Certified bond orders and spin correlations of 1-phenylbutadiene in the Pariser–Parr–Pople model

The molecule is C₁₀H₁₀, with the SMILES C=CC=Cc1ccccc1. Its 10 carbons, numbered in that order, have one π orbital each, and the 10 bonds are 1–2–…–10 and 5–10. The Hamiltonian is H = −Σ tᵢⱼhᵢⱼ + U Σ nᵢ↑nᵢ↓ + Σ Vᵢⱼ(nᵢ − 1)(nⱼ − 1), where hᵢⱼ = Σσ (c†ᵢσ cⱼσ + h.c.) hops along a bond. The hopping tᵢⱼ is 2.6 eV on 1–2 and 3–4, 2.2 eV on 2–3 and 4–5, and 2.4 eV on the other bonds, with U = 11.26 eV. The geometry is idealized as flat, with bonds of 1.4 Å, regular rings, radial bonds from the rings and 120° angles in the chains; 1–2–3–4, 2–3–4–5 and 3–4–5–10 are trans. The last sum has each pair of atoms once. At r Å apart, Vᵢⱼ is Ohno's form U/√(1 + (Ur/14.4)²) rounded to 0.01 eV, which at the shortest distances gives 7.59 eV at 1.40 Å, 5.25 eV at 2.425 Å and 4.68 eV at 2.80 Å.

Consider the lowest state of this finite lattice model with 10 π electrons and total spin S = Sᶻ = 0, or the equal mixture if there are several. We bound its expectation values of 11 local operators X, such as h₁₂, n₁↑n₁↓ and S₁·S₂. A bond's order is ⟨hᵢⱼ⟩/2.

Bounds are rounded outwards (lower ones down, upper ones up, after a tiny safety margin that can shift even round values). Ratios and percentages come from the printed numbers.

The Hückel levels are ±5.125, ±3.985, ±2.837, ±2.400 and ±1.344 eV, so 10 free electrons close a shell below a gap of 2.688 eV. Atom by atom, the frontier orbitals are (0.49, 0.26, −0.43, −0.44, 0.24, 0.27, −0.09, −0.32, −0.09, 0.27) at −1.344 eV and (0.49, −0.26, −0.43, 0.44, 0.24, −0.27, −0.09, 0.32, −0.09, −0.27) at 1.344 eV. A Lanczos vector of spin 0 over 63,504 determinants shows that the lowest singlet has ⟨H⟩ ≤ −22.7379 eV, against −21.2938 eV for the best determinant found, a correlation energy of 1.4441 eV. So that singlet's ⟨X⟩ lies between the least and greatest values over all moments that obey its ceiling on ⟨H⟩, make ⟨A†B⟩ a positive semidefinite matrix, and have ⟨A†Z⟩ = 0 for Z = Σnᵢ − 10 and the total Sᶻ and S⁺. They are also invariant under spin rotations and particle–hole conjugation. A and B run over 1, cᵢσ, nᵢ, nᵢ↑nᵢ↓, cᵢ↑cᵢ↓ and the spins Sᵢ and the families below, together with adjoints, spin-rotated images and i ↔ j.

level | added | moments | ⟨H⟩ ≥ | room under the ceiling | room/correlation energy | seconds for all X
1 | nᵢ↓cᵢ↑ on the 10 atoms | 280 | −26.5587 | 3.8208 | 265% | 2.0
2 | c†ᵢσ cⱼσ′ and cᵢσ cⱼσ′ on the 10 bonds | 597 | −23.7146 | 0.9767 | 68% | 7.3
3 | Sᶻᵢcⱼ↑ + S⁻ᵢcⱼ↓ on the 10 bonds; nᵢcⱼ↑ on the 10 bonds; c†ⱼ↓cᵢ↑cᵢ↓ on the 10 bonds | 1689 | −23.0860 | 0.3481 | 24% | 61
4 | stationarity conditions, ⟨[H, A†B]⟩ = 0, true of any eigenstate, for A and B of the form cᵢ↑ or nᵢ↓cᵢ↑ | 1779 | −23.0860 | 0.3481 | 24% | 70

Each end of each interval on ⟨X⟩ has its own verified certificate.

X | free electrons | level 1 | level 2 | level 3 | level 4 | trial state
h₁₂ | 1.817 | [−0.26, 2.01] | [0.91, 2.00] | [1.328, 1.958] | [1.328, 1.958] | 1.772
h₂₃ | 0.825 | [−0.87, 1.97] | [−0.05, 1.54] | [0.224, 1.183] | [0.224, 1.183] | 0.657
h₃₄ | 1.694 | [−0.38, 2.01] | [0.81, 1.97] | [1.228, 1.898] | [1.228, 1.898] | 1.690
h₄₅ | 0.776 | [−0.87, 1.92] | [−0.01, 1.50] | [0.230, 1.147] | [0.230, 1.147] | 0.619
h₅₆ | 1.228 | [−0.45, 2.00] | [0.53, 1.74] | [0.771, 1.558] | [0.771, 1.558] | 1.221
h₁₂ − h₄₅ | 1.041 | [−1.49, 2.71] | [−0.22, 1.86] | [0.395, 1.604] | [0.395, 1.604] | 1.153
n₁↑n₁↓ | 0.250 | [−0.01, 0.48] | [0.03, 0.33] | [0.081, 0.255] | [0.081, 0.255] | 0.164
n₅↑n₅↓ | 0.250 | [0.01, 0.47] | [0.07, 0.37] | [0.128, 0.294] | [0.128, 0.294] | 0.210
S₁·S₂ | −0.310 | [−0.75, 0.75] | [−0.65, −0.13] | [−0.571, −0.278] | [−0.571, −0.278] | −0.445
S₄·S₅ | −0.057 | [−0.70, 0.70] | [−0.44, 0.21] | [−0.253, 0.059] | [−0.253, 0.059] | −0.057
S₈·S₁₀ | 0.000 | [−0.70, 0.70] | [−0.26, 0.36] | [−0.151, 0.239] | [−0.151, 0.239] | 0.041

Level 3 proves that bond 1–2 has a higher order than 4–5. No level proves that the interaction lowers ⟨n₁↑n₁↓⟩, that the interaction lowers ⟨S₁·S₂⟩, that the spins on atoms 8 and 10 are ferromagnetically correlated or that the interaction lowers ⟨n₅↑n₅↓⟩, as in the trial state. Subtracting level 4's intervals of h₁₂ and h₄₅ would give [0.181, 1.728], 1.28 times as wide as bounding the difference itself. Stationarity narrows no interval at these digits.

A worse trial state raises the ceiling. At level 3 the interval for h₄₅ then grows like this:

ceiling raised by | room | interval | width/√room
0 | 0.3481 | [0.230, 1.147] | 1.6
0.3 | 0.6481 | [0.060, 1.297] | 1.5
1 | 1.3481 | [−0.226, 1.526] | 1.5
5 | 5.3481 | [−1.139, 1.986] | 1.4

From the first row to the third, the width goes as the room to the power 0.48, near the ½ expected if the least energy at fixed ⟨X⟩ is quadratic in ⟨X⟩.